16 free fermions in a polyomino of 14 squares

· · A B C D · ·
· · E F G H I J
K L M · · · · ·
· · N · · · · ·

A to N are unit squares. Spinless fermions fill the lowest 16 levels λₙ of the continuum −∇² in their union, which has hard walls. Bound each level and the total energy. How evenly do they spread?

Bounds are rounded outwards (lower ones down, upper ones up). Gaps and percentages come from the printed bounds.

With area 14, the Li–Yau bound on the sum is 2π×16²/14 ≥ 114.8. Cutting the region into rectangles, and freeing each side that isn't entirely wall, lowers every level. A rectangle's levels are π² times the sum of (half-waves/length)² along x and y:

piece | size | hard on | levels/π²
AE | 1×2 | left, top | (1/2)² + (1/4)² = 5/16; (1/2)² + (3/4)² = 13/16; (1/2)² + (5/4)² = 29/16; too high: (3/2)² + (1/4)² = 37/16
BCDFGH | 3×2 | bottom, top | 0 + (1/2)² = 1/4; (1/3)² + (1/2)² = 13/36; (2/3)² + (1/2)² = 25/36; 0 + 1 = 1; (1/3)² + 1 = 10/9; 1 + (1/2)² = 5/4; (2/3)² + 1 = 13/9; too high: 1 + 1 = 2
IJ | 2×1 | right, bottom, top | (1/4)² + 1 = 17/16; (3/4)² + 1 = 25/16; too high: (5/4)² + 1 = 41/16
KL | 2×1 | left, bottom, top | (1/4)² + 1 = 17/16; (3/4)² + 1 = 25/16; too high: (5/4)² + 1 = 41/16
MN | 1×2 | right, bottom | (1/2)² + (1/4)² = 5/16; (1/2)² + (3/4)² = 13/16; (1/2)² + (5/4)² = 29/16; too high: (3/2)² + (1/4)² = 37/16

Hard partitions raise every level:

piece | size | levels/π²
ABCDEFGH | 4×2 | (1/4)² + (1/2)² = 5/16; (1/2)² + (1/2)² = 1/2; (3/4)² + (1/2)² = 13/16; (1/4)² + 1 = 17/16; (1/2)² + 1 = 5/4; 1 + (1/2)² = 5/4; (3/4)² + 1 = 25/16; (5/4)² + (1/2)² = 29/16; 1 + 1 = 2; (1/4)² + (3/2)² = 37/16; too high: (1/2)² + (3/2)² = 5/2
IJ, KL | 2×1 | (1/2)² + 1 = 5/4; 1 + 1 = 2; too high: (3/2)² + 1 = 13/4
MN | 1×2 | 1 + (1/2)² = 5/4; 1 + 1 = 2; too high: 1 + (3/2)² = 13/4

Crouzeix–Raviart levels μₙ on triangles of diameter at most h give 1/λₙ ≤ 1/μₙ + (0.1893h)² (Liu). This proves λ₁₉ ≥ 23.9, which lets the Lehmann–Goerisch method turn 18 piecewise polynomial Ritz functions into lower bounds. Level by level, there are four lower bounds and two upper ones:

n | ≥ cut | ≥ enclosing 8×4 box | ≥ Liu | ≥ Lehmann | ≤ Ritz | ≤ partitioned
1 | 2.46 | 0.77 | 3.00 | 3.0197 | 3.0198 | 3.09
2 | 3.08 | 1.23 | 4.64 | 4.6845 | 4.6846 | 4.94
3 | 3.08 | 2.00 | 7.15 | 7.2537 | 7.2538 | 8.02
4 | 3.56 | 2.62 | 8.09 | 8.2295 | 8.2296 | 10.49
5 | 6.85 | 3.08 | 10.17 | 10.2605 | 10.2607 | 12.34
6 | 8.01 | 3.08 | 10.41 | 10.5436 | 10.5437 | 12.34
7 | 8.01 | 3.85 | 11.70 | 11.8365 | 11.8367 | 12.34
8 | 9.86 | 4.47 | 12.15 | 12.2940 | 12.2942 | 12.34
9 | 10.48 | 4.93 | 12.16 | 12.3032 | 12.3034 | 12.34
10 | 10.48 | 5.70 | 13.67 | 13.8827 | 13.8828 | 15.43
11 | 10.96 | 6.16 | 15.22 | 15.4746 | 15.4748 | 17.89
12 | 12.33 | 6.16 | 15.87 | 16.1390 | 16.1393 | 19.74
13 | 14.25 | 6.32 | 17.28 | 17.5732 | 17.5735 | 19.74
14 | 15.42 | 6.93 | 18.22 | 18.5434 | 18.5439 | 19.74
15 | 15.42 | 8.01 | 19.35 | 19.7391 | 19.7393 | 19.74
16 | 17.88 | 8.01 | 21.42 | 21.8702 | 21.8746 | 22.83

Below, bracketing sums the cut and partitioned columns, and the finer Liu row and the last row sum theirs. The other rows are separate runs. Rows with a polynomial degree use Lehmann–Goerisch and Ritz, on meshes that are plain or graded towards the re-entrant corners. Liu's totals are compared with the last upper bound.

method | size | total ≥ | total ≤ | gap/upper | time
bracketing | 5 and 4 pieces | 152 | 224 | 32% | –
Liu, h = 0.50 | 312 edges | 165.2 | – | 19% | 40 ms
Liu, h = 0.13 | 5280 edges | 200.5 | – | 1.5% | 0.5 s
degree 2 | 89 functions | no bound, as Ritz value 18 is 27.02 | 220.2 | – | 5 ms
degree 3 | 217 functions | 188 | 205 | 8.3% | 20 ms
degree 3, graded | 625 functions | 192 | 205 | 6.3% | 40 ms
degree 5, graded | 2961 functions | 203.6474 | 203.6547 | 0.0036% | 0.2 s

A uniform gas would have 1.14 particles per unit area. The trial determinant has these densities, uncertified:

   ·    · 1.08 1.34 1.28 1.00    ·    ·
   ·    · 1.38 1.34 1.25 1.22 1.07 0.85
0.90 1.11 1.28    ·    ·    ·    ·    ·
   ·    · 0.90    ·    ·    ·    ·    ·